A moment hierarchy for spins 1/2 on a polyhedron of 6 quadrilaterals, 12 pentagons and 2 hexagons

All 30 sites have spin s = 1/2. H = Σ J Sᵢ·Sⱼ over 48 bonds:
J = 1 on the path 1–2–…–30, 1–5, 1–13, 2–24, 3–26, 4–7, 4–27, 6–10, 6–12, 8–28, 9–18, 11–15, 11–17, 14–23, 16–20, 16–22, 19–29, 21–25, 21–30, 26–30
It has 1.1×10⁹ states and 24 site symmetries. Enclose its ground-state energy E₀.

Bounds are rounded outwards (lower ones down, upper ones up). Gaps and percentages come from the printed bounds.

Luttinger–Tisza. As a matrix, J + diag(μ) ⪰ 0 for μ = 2.42 on {1,2,3,5,7,8,9,10,12,13,14,15,17,18,19,20,22,23,24,25,27,28,29,30} and 3.66 on {4,6,11,16,21,26}. Then H + ½Σ μSᵢ² is a sum of squares, and E₀ ≥ −½Σ μ s(s+1) = −½(24×2.42×0.75 + 6×3.66×0.75) ≥ −30.015. With s² instead, unentangled states have ⟨H⟩ ≥ −10.005.

Or split H into solvable pieces and their symmetry images, and add up the minima. S(A) sums the spins on the sites A:
  0.5 S₄·S(3,5,7,27) ≥ −0.5×(1/2)×(2 + 1) = −0.75 [6 images]
  0.5 S₁·S(2,5,13) ≥ −0.5×(1/2)×(3/2 + 1) = −0.625 [12 images]
  0.5 S₃·S(2,4,26) ≥ −0.5×(1/2)×(3/2 + 1) = −0.625 [12 images]
Pairs in several pieces get their full J: 2×0.5 = 1 on 1–2, 1–5, 3–4 (and pairs equivalent by symmetry). So E₀ ≥ −6×0.75 − 12×0.625 − 12×0.625 = −19.5. Luttinger–Tisza's optimum would make 0.5 S₄·S(3,5,7,27) ≈ −1.37, below its minimum.

Singlets on 1–5, 2–3, 4–27, 6–12, 7–8, 9–10, 11–15, 13–14, 16–22, 17–18, 19–20, 21–30, 23–24, 25–26, 28–29 give E₀ ≤ −15×0.75 = −11.25.

Matrix-product states of spin 1 keeping 10, 30, 100 and 300 multiplets (28 s) certify E₀ ≤ −14.608, −15.018, −15.272 and −15.326. From below, minimize ⟨H⟩ over moments that obey ⟨O†O⟩ ≥ 0 for O in a growing span of operators, and two commutator conditions that any ground state meets. Quadratics are Sᵢ·Sⱼ, Sᵢ×Sⱼ and the symmetric traceless tensors SᵢᵃSⱼᵇ. Gaps are relative to the best trial energy, −15.326:
  the identity and the 30 spins, which is Luttinger–Tisza with the best μ (31 moments, <0.1 s): E₀ ≥ −29.956, gap 95.5%
  + quadratics on the 48 bonds (198 moments, 0.2 s): E₀ ≥ −17.430, gap 14%
  + quadratics on 144 pairs within distance 2 (1185 moments, 3 s): E₀ ≥ −16.836, gap 9.9%
  + ⟨[H, Sᵢ·Sⱼ×Sₖ]⟩ = 0 on connected sites (1185 moments, 3 s): E₀ ≥ −16.833, gap 9.8%
  + ⟨[O†, [H, O]]⟩ ≥ 0 on bonds (1185 moments, 3 s): E₀ ≥ −16.661, gap 8.7%
  + Sᵢ(Sⱼ·Sₖ) and Sᵢ·Sⱼ×Sₖ on connected sites (4331 moments, 33 s): E₀ ≥ −15.992, gap 4.3%
So −0.5331 ≤ E₀/30 ≤ −0.5108. Entanglement gains at least −10.005 + 15.326 = 5.321, and the enclosure's width, 0.666, is 13% of that.

The quadratics gain 13.12 in reaching −16.836. That bound falls to −17.025 (1% of the gain lost) without Sᵢ·Sⱼ, falls to −17.354 (4% of the gain lost) without Sᵢ×Sⱼ and falls to −16.848 (under 1% of the gain lost) without the tensors.

Uncertified mean ⟨Sᵢ·Sⱼ⟩ in the last relaxation (trial state in brackets), for 150 of the 435 pairs:
  distance 1: −0.373 (−0.359) on 12 pairs like 1–2, −0.295 (−0.264) on 12 pairs like 1–5, −0.332 (−0.327) on 24 pairs like 3–4
  distance 2: 0.073 (0.051) on 24 pairs like 1–3, 0.050 (0.051) on 24 pairs like 1–4, 0.174 (0.176) on 12 pairs like 1–14, 0.105 (0.123) on 12 pairs like 3–5
  distance 3: −0.025 (−0.028) on 12 pairs like 1–7
  distance 4: −0.044 (−0.023) on 6 pairs like 1–8
  distance 5: −0.050 (−0.025) on 12 pairs like 1–18
The pieces' gap of 27% arises as the trial state's unrounded correlations give 0.5 S₄·S(3,5,7,27) ≈ −0.65 against −0.75, 0.5 S₁·S(2,5,13) ≈ −0.49 against −0.625 and 0.5 S₃·S(2,4,26) ≈ −0.46 against −0.625.

With ⟨H⟩ at most the trial energy, quadratics and commutators certify that in any ground state ⟨Sᵢ·Sⱼ⟩, averaged over the 12 pairs like 1–5, is in [−0.546, −0.078], out of [−0.75, 0.25]. Likewise S(S+1) ≤ 24.2, so the total spin is at most 4.